Ising triangular tube, with J₁, J₂, J₃ and h

Each cell of an infinite triangular tube has spins a, b and c, each ±1. A prime marks a spin of the previous cell. The energy is the sum over cells of w = J₁(ab + bc + ac) + J₂(aa′ + bb′ + cc′) + J₃(ba′ + cb′ + ac′) − h(a + b + c). Bound the least energy per cell, E₀, over all sequences, for (J₁, J₂, J₃, h) = (5, −3, 6, 4), (6, 2, 5, 2) and (2, 2, 1, 8).

A sequence is a walk v → v′ on 8 states, the last cell, and w(x) is the cost of appending x. For any function u, u(v′) − u(v) telescopes, so E₀ ≥ min [w + u(v′) − u(v)] over all steps. Any cycle's mean cost is an upper bound, and the best u reaches the minimum mean cycle.

For (5, −3, 6, 4), no step is cheaper than appending +−+ to +−−, so E₀ ≥ −5 − 3 − 18 − 4 = −30. Howard's policy iteration chooses one step p from each state, at first the cheapest. It keeps the best cycle, reroutes the states that miss it, and solves u(v) = w − (cycle mean) + u(v′) along p. The next round takes the steps of least w + u(v′). The table gives each round's p, after rerouting, and its u.

v | w(+++) | w(++−) | w(+−+) | w(+−−) | w(−++) | w(−+−) | w(−−+) | w(−−−) | p₁ | u₁ | p₂ | u₂
+++ | 12 | −6 | −6 | −4 | −6 | −4 | −4 | 18 | ++− | 18 | +−− | 18
++− | 6 | −24 | −12 | −22 | 12 | 2 | 14 | 24 | ++− | 0 | +−− | 0
+−+ | 6 | 12 | −24 | 2 | −12 | 14 | −22 | 24 | −−+ | −8 | −−+ | 0
+−− | 0 | −6 | −30 | −16 | 6 | 20 | −4 | 30 | +−+ | −14 | +−+ | −4
−++ | 6 | −12 | 12 | 14 | −24 | −22 | 2 | 24 | −+− | −4 | −+− | 0
−+− | 0 | −30 | 6 | −4 | −6 | −16 | 20 | 30 | ++− | −6 | ++− | −4
−−+ | 0 | 6 | −6 | 20 | −30 | −4 | −16 | 30 | −++ | −10 | −++ | −4
−−− | −6 | −12 | −12 | 2 | −12 | 2 | 2 | 36 | ++− | 12 | +−+ | 14

Gaps are relative to the full range of the energy per cell, from the minimum to the maximum mean cycle, 62.
Round 1: repeating (++−) gives E₀ ≤ −24. A worst step, +++ → +−−, gives E₀ ≥ −4 − 14 − 18 = −36, a gap of 19%.
Round 2: repeating (+−− +−+ −−+ −++ −+− ++−) gives E₀ ≤ −26. Take u = u₂. Then no excess Δ = w + u(v′) − u(v) + 26 is negative:

v | u | Δ(+++) | Δ(++−) | Δ(+−+) | Δ(+−−) | Δ(−++) | Δ(−+−) | Δ(−−+) | Δ(−−−)
+++ | 18 | 38 | 2 | 2 | 0 | 2 | 0 | 0 | 40
++− | 0 | 50 | 2 | 14 | 0 | 38 | 24 | 36 | 64
+−+ | 0 | 50 | 38 | 2 | 24 | 14 | 36 | 0 | 64
+−− | −4 | 48 | 24 | 0 | 10 | 36 | 46 | 22 | 74
−++ | 0 | 50 | 14 | 38 | 36 | 2 | 0 | 24 | 64
−+− | −4 | 48 | 0 | 36 | 22 | 24 | 10 | 46 | 74
−−+ | −4 | 48 | 36 | 24 | 46 | 0 | 22 | 10 | 74
−−− | 14 | 24 | 0 | 0 | 10 | 0 | 10 | 10 | 62

Δ vanishes along −+− → ++− → +−− → +−+ → −−+ → −++ → −+−, which repeats (++− +−− +−+ −−+ −++ −+−), so E₀ = J₂ − J₁ − 3J₃ = −26. No other cycle ties. A cheapest fault, …(++− +−− +−+ −−+ −++ −+−) ++− ++− +−− +−+ −−+ −++ −+− (++− +−− +−+ −−+ −++ −+−)…, pays 2 on ++− → ++−. Now vary J₂ alone. As E₀ is concave, certificates at the crossings and limits (not shown) prove the whole table.

a ground state | E₀ | range
(++−) | 3J₂ − 15 | J₂ ≤ −4
(++− +−− +−+ −−+ −++ −+−) | J₂ − 23 | −4 ≤ J₂ ≤ 4
(++− +−+ −++) | −15 − J₂ | 4 ≤ J₂ ≤ 6
(+++ −−−) | −3 − 3J₂ | J₂ ≥ 6

For (6, 2, 5, 2), no step is cheaper than appending +−+ to +−−, so E₀ ≥ −6 + 2 − 15 − 2 = −21.

v | w(+++) | w(++−) | w(+−+) | w(+−−) | w(−++) | w(−+−) | w(−−+) | w(−−−) | p₁ | u₁
+++ | 33 | −1 | −1 | −11 | −1 | −11 | −11 | 3 | +−− | 6
++− | 19 | −7 | −15 | −17 | 5 | 3 | −5 | 17 | +−− | 0
+−+ | 19 | 5 | −7 | 3 | −15 | −5 | −17 | 17 | −−+ | 0
+−− | 5 | −1 | −21 | −3 | −9 | 9 | −11 | 31 | +−+ | −2
−++ | 19 | −15 | 5 | −5 | −7 | −17 | 3 | 17 | −+− | 0
−+− | 5 | −21 | −9 | −11 | −1 | −3 | 9 | 31 | ++− | −2
−−+ | 5 | −9 | −1 | 9 | −21 | −11 | −3 | 31 | −++ | −2
−−− | −9 | −15 | −15 | 3 | −15 | 3 | 3 | 45 | ++− | 4

Round 1: repeating (+−− +−+ −−+ −++ −+− ++−) gives E₀ ≤ −19. Take u = u₁. Then no excess Δ = w + u(v′) − u(v) + 19 is negative:

v | u | Δ(+++) | Δ(++−) | Δ(+−+) | Δ(+−−) | Δ(−++) | Δ(−+−) | Δ(−−+) | Δ(−−−)
+++ | 6 | 52 | 12 | 12 | 0 | 12 | 0 | 0 | 20
++− | 0 | 44 | 12 | 4 | 0 | 24 | 20 | 12 | 40
+−+ | 0 | 44 | 24 | 12 | 20 | 4 | 12 | 0 | 40
+−− | −2 | 32 | 20 | 0 | 16 | 12 | 28 | 8 | 56
−++ | 0 | 44 | 4 | 24 | 12 | 12 | 0 | 20 | 40
−+− | −2 | 32 | 0 | 12 | 8 | 20 | 16 | 28 | 56
−−+ | −2 | 32 | 12 | 20 | 28 | 0 | 8 | 16 | 56
−−− | 4 | 12 | 0 | 0 | 16 | 0 | 16 | 16 | 64

Δ vanishes along −+− → ++− → +−− → +−+ → −−+ → −++ → −+−, which repeats (++− +−− +−+ −−+ −++ −+−), so E₀ = J₂ − J₁ − 3J₃ = −19. No other cycle ties. A cheapest fault, …(++− +−− +−+ −−+ −++ −+−) ++− +−+ −−+ −++ −+− (++− +−− +−+ −−+ −++ −+−)…, pays 4 on ++− → +−+. Now vary J₃ alone.

a ground state | E₀ | range
(++− −++ +−+) | 3J₃ − 10 | J₃ ≤ −1
(++− −−+) | J₃ − 12 | −1 ≤ J₃ ≤ 1
(++− +−+ −++) | −10 − J₃ | 1 ≤ J₃ ≤ 3
(++− +−− +−+ −−+ −++ −+−) | −4 − 3J₃ | J₃ ≥ 3

For (2, 2, 1, 8), no step is cheaper than appending +++ to −−−, so E₀ ≥ 6 − 6 − 3 − 24 = −27.

v | w(+++) | w(++−) | w(+−+) | w(+−−) | w(−++) | w(−+−) | w(−−+) | w(−−−) | p₁ | u₁ | p₂ | u₂
+++ | −9 | −7 | −7 | 3 | −7 | 3 | 3 | 21 | +++ | 0 | ++− | 6
++− | −15 | −5 | −13 | 5 | −9 | 9 | 1 | 27 | +++ | −6 | +−+ | 0
+−+ | −15 | −9 | −5 | 9 | −13 | 1 | 5 | 27 | +++ | −6 | −++ | 0
+−− | −21 | −7 | −11 | 11 | −15 | 7 | 3 | 33 | +++ | −12 | +++ | −2
−++ | −15 | −13 | −9 | 1 | −5 | 5 | 9 | 27 | +++ | −6 | ++− | 0
−+− | −21 | −11 | −15 | 3 | −7 | 11 | 7 | 33 | +++ | −12 | +++ | −2
−−+ | −21 | −15 | −7 | 7 | −11 | 3 | 11 | 33 | +++ | −12 | +++ | −2
−−− | −27 | −13 | −13 | 9 | −13 | 9 | 9 | 39 | +++ | −18 | +++ | −8

Gaps are relative to the full range, 52.
Round 1: repeating (+++) gives E₀ ≤ −9. A worst step, +++ → ++−, gives E₀ ≥ −7 − 6 = −13, a gap of 7.7%.
Round 2: repeating (+−+ −++ ++−) gives E₀ ≤ −13. Take u = u₂. Then no excess Δ = w + u(v′) − u(v) + 13 is negative:

v | u | Δ(+++) | Δ(++−) | Δ(+−+) | Δ(+−−) | Δ(−++) | Δ(−+−) | Δ(−−+) | Δ(−−−)
+++ | 6 | 4 | 0 | 0 | 8 | 0 | 8 | 8 | 20
++− | 0 | 4 | 8 | 0 | 16 | 4 | 20 | 12 | 32
+−+ | 0 | 4 | 4 | 8 | 20 | 0 | 12 | 16 | 32
+−− | −2 | 0 | 8 | 4 | 24 | 0 | 20 | 16 | 40
−++ | 0 | 4 | 0 | 4 | 12 | 8 | 16 | 20 | 32
−+− | −2 | 0 | 4 | 0 | 16 | 8 | 24 | 20 | 40
−−+ | −2 | 0 | 0 | 8 | 20 | 4 | 16 | 24 | 40
−−− | −8 | 0 | 8 | 8 | 28 | 8 | 28 | 28 | 52

Δ vanishes along −++ → ++− → +−+ → −++, which repeats (++− +−+ −++), so E₀ = −J₁ − J₂ − J₃ − h = −13. No other cycle ties. A cheapest fault, …(++− +−+ −++) +++ −++ (++− +−+ −++)…, pays 4 on −++ → +++. Now vary h ≥ 0 alone.

a ground state | E₀ | range
(++− −−+) | −7 | 0 ≤ h ≤ 2
(++− +−+ −++) | −5 − h | 2 ≤ h ≤ 10
(+++) | 15 − 3h | h ≥ 10